13 repelling beads joined by 12 springs

Classical beads a to m move in a plane. Each of the springs ab, bc, cd, cl, de, ef, fg, gh, gj, hi, jk, lm has the energy r²/2, and each of the 78 pairs of beads adds −ln r, r being their distance. Springs can cross. Enclose the lowest energy E₀.

Bounds are rounded outwards (lower ones down, upper ones up), the best c down, and energies in other dimensions up. Unless stated otherwise, gaps come from the printed bounds.

For any w > 0, −ln r ≥ m(w) − wr²/2 with m = (1 + ln w)/2, and equality at w = 1/r². Giving each pair a weight w leaves Σ m(w) plus a quadratic form in the positions, with the matrix Ω = L − L(w), where L is the springs' graph Laplacian and L(w) that of the weights. So Ω ⪰ 0 proves E₀ ≥ Σ m(w).

Equal weights. The degrees are 1, 2, 3, 2, 2, 2, 3, 2, 1, 2, 1, 2, 1, and det(λ − L) = λ(λ² − 3λ + 1)²(λ⁴ − 8λ³ + 19λ² − 14λ + 1)(λ⁴ − 10λ³ + 33λ² − 40λ + 13). Its lowest nonzero root, 0.07978, must cover the eigenvalue 13w of L(w), so w = 0.006136 (rounded down) and E₀ ≥ −159.65.

Paths. There are 12, 13, 14, 11, 8, 8, 8, 4 pairs at graph distances D = 1, 2, 3, 4, 5, 6, 7, 8. Try w = c/D². By Cauchy–Schwarz a pair's r² is at most D times the sum of r² along a shortest path, so it loads each spring there by c/D, shared equally among such paths. The loads, divided by c, are
de ef: 1 + 2/2 + 4/3 + 7/4 + 8/5 + 8/6 + 8/7 + 4/8 = 9.6595
cd fg: 1 + 3/2 + 5/3 + 5/4 + 6/5 + 8/6 + 8/7 + 4/8 = 9.5929
bc cl gh gj: 1 + 3/2 + 4/3 + 3/4 + 2/5 + 3/6 + 4/7 + 2/8 = 6.3048
ab hi jk lm: 1 + 1/2 + 2/3 + 2/4 + 1/5 + 1/6 + 2/7 + 2/8 = 3.569
Loads up to 1 keep Ω ⪰ 0, so c ≈ 0.1035. The unrounded c gives m ≈ −0.6340, −1.3271, −1.7326, −2.0203, −2.2434, −2.4257, −2.5799, −2.7134 and E₀ ≥ −140.19. Testing Ω directly allows c = 0.1285, for −131.76.

Free weights. E is convex in the Gram matrix of the beads, so its minimum in 12 dimensions is easy to find, and its unrounded distances give the best w, here rounded down.
pairs | D | r | w | m | r in 2D
ab hi jk lm | 1 | 1.673 | 0.357 | −0.0150 | 1.67
bc cl gh gj | 1 | 2.374 | 0.177 | −0.3658 | 2.37
cd fg | 1 | 3.351 | 0.089 | −0.7096 | 3.35
de ef | 1 | 3.301 | 0.0917 | −0.6946 | 3.30
ac cm gi gk | 2 | 4.046 | 0.061 | −0.8984 | 4.05
bd dl fh fj | 2 | 5.334 | 0.0351 | −1.1748 | 5.33
bl hj | 2 | 3.258 | 0.0941 | −0.6817 | 3.26
ce eg | 2 | 6.652 | 0.0225 | −1.3971 | 6.65
df | 2 | 6.601 | 0.0229 | −1.3883 | 6.60
ad dm fi fk | 3 | 6.905 | 0.0209 | −1.4340 | 6.91
al bm hk ij | 3 | 4.531 | 0.0487 | −1.0110 | 4.53
be eh ej el | 3 | 8.536 | 0.0137 | −1.6452 | 8.54
cf dg | 3 | 9.953 | 0.01 | −1.8026 | 9.95
ae ei ek em | 4 | 10.023 | 0.00995 | −1.8051 | 10.02
am ik | 4 | 5.442 | 0.0337 | −1.1951 | 5.44
bf dh dj fl | 4 | 11.793 | 0.00719 | −1.9675 | 11.79
cg | 4 | 13.304 | 0.00564 | −2.0889 | 13.31
af di dk fm | 5 | 13.230 | 0.00571 | −2.0828 | 13.23
bg ch cj gl | 5 | 15.119 | 0.00437 | −2.2165 | 15.12
ag ci ck gm | 6 | 16.525 | 0.00366 | −2.3051 | 16.53
bh bj hl jl | 6 | 16.916 | 0.00349 | −2.3289 | 16.76–17.07
ah aj bi bk hm il jm kl | 7 | 18.303 | 0.00298 | −2.4079 | 18.06–18.55
ai ak im km | 8 | 19.674 | 0.00258 | −2.4800 | 19.30–20.05
Ω has the diagonal 0.448, 1.25, 2.381, 1.649, 1.677, 1.649, 2.381, 1.25, 0.448, 1.25, 0.448, 1.25, 0.448, and exact elimination finds only the positive pivots 0.448, 0.328, 0.721, 0.817, 0.832, 0.775, 1.42, 0.845, 0.02, 0.02, 0.0003, 0.007. So E₀ ≥ −122.623. Weights of 14 digits (0.01 s) give −122.5641, and with the best of 150 descents in 2D,
−122.5641 ≤ E₀ ≤ −122.5608.

Relative to the spring energy, which the virial theorem fixes at 39, the gap is 95% with equal weights, 45% with paths, 24% with the best c and 0.0085% with free weights. The relaxed optimum spans 3 dimensions (numerically), with Σx² = 763, 20.1, 20.1 along its principal axes. The trial has Σx² = 764, 40.2. Of the gap, from unrounded values, under 0.1% is the quadratic form Ω, and the tangents lose over 99.9%, led by the rows of ai (45.5%), ah (43.6%) and bh (10.7%). The best energies found in 1D (−115.3576) and in 3D (−122.5640) obey the same bound.